Bounds on the magnetization curve of the spin-1/2 Heisenberg antiferromagnet on the breathing kagome lattice, J = (1, 1/2)

Spins 1/2 sit on the infinite breathing kagome lattice. Its 2D cell has three sites (A1 to A3), and A2(1,−1) is A2 shifted by (1,−1) cells. Each cell's six bonds form two symmetry classes:
class 1, J₁ = 1: A1–A2, A1–A3, A2–A3 (making triangles)
class 2, J₂ = 1/2: A1–A2(1,−1), A1–A3(0,−1), A2–A3(−1,0) (making triangles)
H = Σ J Sᵢ·Sⱼ − h Σ Sᶻᵢ counts each bond once, with ħ = 1. Bound the ground-state energy per site e at every h ≥ 0, and the field h* at which all spins become polarized.

Decimal bounds and ranges are rounded outwards (lower ends down, upper ends up). Gaps and the trial energy's size come from the rounded bounds.

Let c₁, c₂ be the mean of ⟨S·S⟩ over each class, and m that of ⟨Sᶻ⟩. Then e = c₁ + (1/2)c₂ − hm. A piece with total spin T has Tᶻ ≤ T, so any rising line under its levels, plotted against T, is an operator inequality in Tᶻ. Averaged over the piece's symmetry copies, it holds for these means in any state. S₁, S₂, … are a piece's spins as listed, and a sum of spins shares its letter with its quantum number.

The bond A1–A2 has levels −3/4, 1/4 at T = 0, 1, so c₁ ≥ max[−3/4, 2m − 3/4].
The bond A1–A2(1,−1) likewise gives c₂ ≥ max[−3/4, 2m − 3/4].
(a) On the triangle {A1, A2, A3}, T = S₁+S₂+S₃ gives S₁·S₂ + S₁·S₃ + S₂·S₃ = (1/2)T(T+1) − 9/8. Its lowest level for each T is −3/4, 3/4 at T = 1/2, 3/2, and Tᶻ averages to 3m. So
  3c₁ ≥ max[−3/4, (9/2)m − 3/2].
(b) The triangle {A1, A3(0,−1), A2(1,−1)} has the levels of (a), and Tᶻ averages to 3m. So
  3c₂ ≥ max[−3/4, (9/2)m − 3/2].

Minimizing e under these, with c₁ ≤ 1/4, c₂ ≤ 1/4 and |m| ≤ 1/2, gives a broken line:
h | optimal c₁, c₂ | optimal m | e ≥
0 to 9/4 | −1/4, −1/4 | 1/6 | −3/8 − (1/6)h
above 9/4 | 1/4, 1/4 | 1/2 | 3/8 − (1/2)h
As e is concave in h, and its slope is at least −1/2, only the corners need proof, each by a positive combination of the inequalities:
  h = 0: e = c₁ + (1/2)c₂ ≥ −1/4 − 1/8 = −3/8
  h = 9/4: e = (1/2)(2c₁ − 3m) + (1/4)(2c₂ − 3m) ≥ −1/2 − 1/4 = −3/4

Trial states give upper bounds. In the cone state the spins have azimuth 0° at A1, 120° at A2, 240° at A3 in every cell, and one polar angle θ. So e ≤ −(3/16) sin²θ + (3/8) cos²θ − (1/2)h cos θ, which is least at cos θ = (4/9)h, up to 1.
State 1 has each class-1 triangle at its lowest level with T = Tᶻ = 1/2, shared equally by its sites: c₁ = −1/4, c₂ = 1/36 and m = 1/6, so e ≤ −17/72 − (1/6)h.
State 2 has all spins up: c₁ = 1/4, c₂ = 1/4 and m = 1/2, so e ≤ 3/8 − (1/2)h.

The pieces are added one at a time below. Gaps are relative to 0.236, the size of the trial energy at h = 0. The last column is what the inequalities allow once e is at most the trial energy, before that is rounded.
h | e ≥ from bonds | with (a) | with (b) | e ≤ | gap | m over its saturated value
0 | −1.125 | −0.625 | −0.375 | −0.236 (state 1) | 59% | ≤ 0.46
0.5 | −1.125 | −0.625 | −0.459 | −0.319 (state 1) | 59% | ≤ 0.50
1 | −1.125 | −0.625 | −0.542 | −0.402 (state 1) | 59% | 0.05 to 0.56
1.5 | −1.125 | −0.709 | −0.625 | −0.486 (state 1) | 59% | 0.14 to 0.71
2 | −1.125 | −0.792 | −0.709 | −0.631 (cone) | 33% | 0.25 to 0.95

Above h = 9/4 the lower bound equals the polarized state's energy, so h* ≤ 9/4 = 2.25. The cone is lower than that state up to h = 9/4. So h* = 9/4 exactly.